Temple and Lehmann bounds for the soft-core Coulomb potential in the g wave

In the continuum in three dimensions, H = −½∇² + V(r) in atomic units, with V(r) = −1/√(r² + 100). Bound the lowest level E with ℓ = 4, using N-term polynomials in r times r⁵ e^(−0.175r) or in r² times r⁵ e^(−0.0025r²) as reduced radial functions. Errors are relative to the binding energy.

Bounds are rounded outwards (lower ones down, upper ones up), and Temple's parameter ρ is rounded down. Errors and the gap come from the printed numbers.

Temple's bound, E ≥ ⟨H⟩ − σ²/(ρ − ⟨H⟩) with σ² = ⟨H²⟩ − ⟨H⟩², follows from (H − E)(H − ρ) ≥ 0. It needs a ρ above ⟨H⟩ and no higher than the rest of this sector's spectrum. Interval arithmetic shows V ≥ −0.001505 − 0.91/r. That Coulomb potential, a constant plus ½[−b/r] with b = 1.82, adds ½[−b²/(2n + 10)²] to that constant for n nodes. It therefore has its second level at −0.001505 + ½[−(1.82/12)²] ≈ −0.013006, so take ρ = −0.0131. For reference, node counting gives −0.0172919449 < E < −0.0172919448. The tables give the N-term Ritz upper bound, that state's variance and Temple bound, and Lehmann's lower bound. Brackets give errors from the middle of the node count's interval.

For u = r⁵ e^(−0.175r), Hu/u = 0.875/r − 0.0153125 − 1/√(100 + r²). ⟨1/r⟩ = 7/200 = 0.035 and ⟨1/√(100 + r²)⟩ ≈ 0.032495108, so ⟨H⟩ ≈ −0.017182608. The square is 0.765625/r² − 0.026796875/r + 0.00023447265625 − 1.75/(r√(100 + r²)) + 0.030625/√(100 + r²) + 1/(100 + r²), so ⟨H²⟩ ≈ 0.00104210069 − 0.00093789063 + 0.00023447266 − 0.00217324602 + 0.00099516267 + 0.00113741976 ≈ 0.0002980191 and σ² ≈ 2.7771×10⁻⁶. Temple subtracts (2.7771×10⁻⁶)/0.0040826 ≈ 0.0006802.
With u normalized and ru added, the matrices of 1, H and H² are S ≈ [[1, 31.4286], [31.4286, 1077.55]], H ≈ [[−0.0171826, −0.546935], [−0.546935, −18.363]] and G ≈ [[0.000298019, 0.00948062], [0.00948062, 0.31451]]. From the unrounded entries, Ritz's equation is λ² + 0.02783405λ + 0.0001824878 ≈ 0. Lehmann's bound, the best Temple bound in the span, is the root below ρ of det(G − ρH − λ(H − ρS)), here λ² + 0.01547132λ − 0.00003221177 ≈ 0.
N | Ritz | its σ² | its Temple bound | Lehmann
1 | −0.01718 (0.65%) | 2.78×10⁻⁶ | −0.01787 (3.3%) | −0.01787 (3.3%)
2 | −0.017263 (0.17%) | 7.87×10⁻⁷ | −0.01746 (0.97%) | −0.017331 (0.23%)
3 | −0.0172894 (0.015%) | 8.67×10⁻⁸ | −0.017311 (0.11%) | −0.0173002 (0.048%)
4 | −0.01729179 (0.00090%) | 5.35×10⁻⁹ | −0.0172931 (0.0067%) | −0.01729252 (0.0033%)
6 | −0.0172919419 (0.000017%) | 6.49×10⁻¹⁰ | −0.01729210 (0.00090%) | −0.01729206 (0.00067%)
8 | −0.0172919434 (8.4×10⁻⁶%) | 2.87×10⁻¹⁰ | −0.017292012 (0.00039%) | −0.017291982 (0.00021%)
At N = 8 (1.7 s), the Ritz state's innermost 1% of probability carries 92% of σ², and its outermost 1% carries 1%. The node count's ρ = −0.01234 would take Lehmann's bound to −0.017291975 (0.00017%).

For u = r⁵ e^(−0.0025r²), Hu/u = 0.0275 − 0.0000125r² − 1/√(100 + r²). ⟨r²⟩ = 1100 and ⟨1/√(100 + r²)⟩ ≈ 0.03060907, so ⟨H⟩ ≈ −0.01685907. The square is 0.00075625 − 0.0000006875r² + 0.00000000015625r⁴ − 0.055/√(100 + r²) + 0.000025r²/√(100 + r²) + 1/(100 + r²), so ⟨H²⟩ ≈ 0.00075625000 − 0.00075625000 + 0.00022343750 − 0.00168349882 + 0.00077338020 + 0.00097718858 ≈ 0.000290507 and σ² ≈ 6.279×10⁻⁶. Temple subtracts (6.279×10⁻⁶)/0.003759 ≈ 0.001670.
Adding r²u gives S ≈ [[1, 1100], [1100, 1430000]], H ≈ [[−0.0168591, −18.5602], [−18.5602, −22683.2]] and G ≈ [[0.000290507, 0.319492], [0.319492, 378.083]]. From the unrounded entries, Ritz's equation is λ² + 0.0270874λ + 0.000172440 ≈ 0. Lehmann's is λ² + 0.0228973λ + 0.0000810598 ≈ 0.
N | Ritz | its σ² | its Temple bound | Lehmann
1 | −0.01685 (2.6%) | 6.28×10⁻⁶ | −0.0186 (7.6%) | −0.0186 (7.6%)
2 | −0.01685 (2.6%) | 6.27×10⁻⁶ | −0.0186 (7.6%) | −0.0186 (7.6%)
3 | −0.0172268 (0.38%) | 1.954×10⁻⁶ | −0.01771 (2.4%) | −0.01761 (1.8%)
4 | −0.017230 (0.36%) | 1.82×10⁻⁶ | −0.01768 (2.2%) | −0.01760 (1.8%)
6 | −0.017280 (0.069%) | 5.81×10⁻⁷ | −0.01742 (0.74%) | −0.01740 (0.62%)
8 | −0.0172890 (0.017%) | 2.03×10⁻⁷ | −0.017338 (0.27%) | −0.017332 (0.23%)
At N = 8 (1.6 s), the Ritz state's innermost 1% of probability carries 51% of σ², and its outermost 1% carries 8%.

With ρ = −0.0131, the tables give at best −0.017291982 ≤ E ≤ −0.0172919434, a gap of 0.00022%.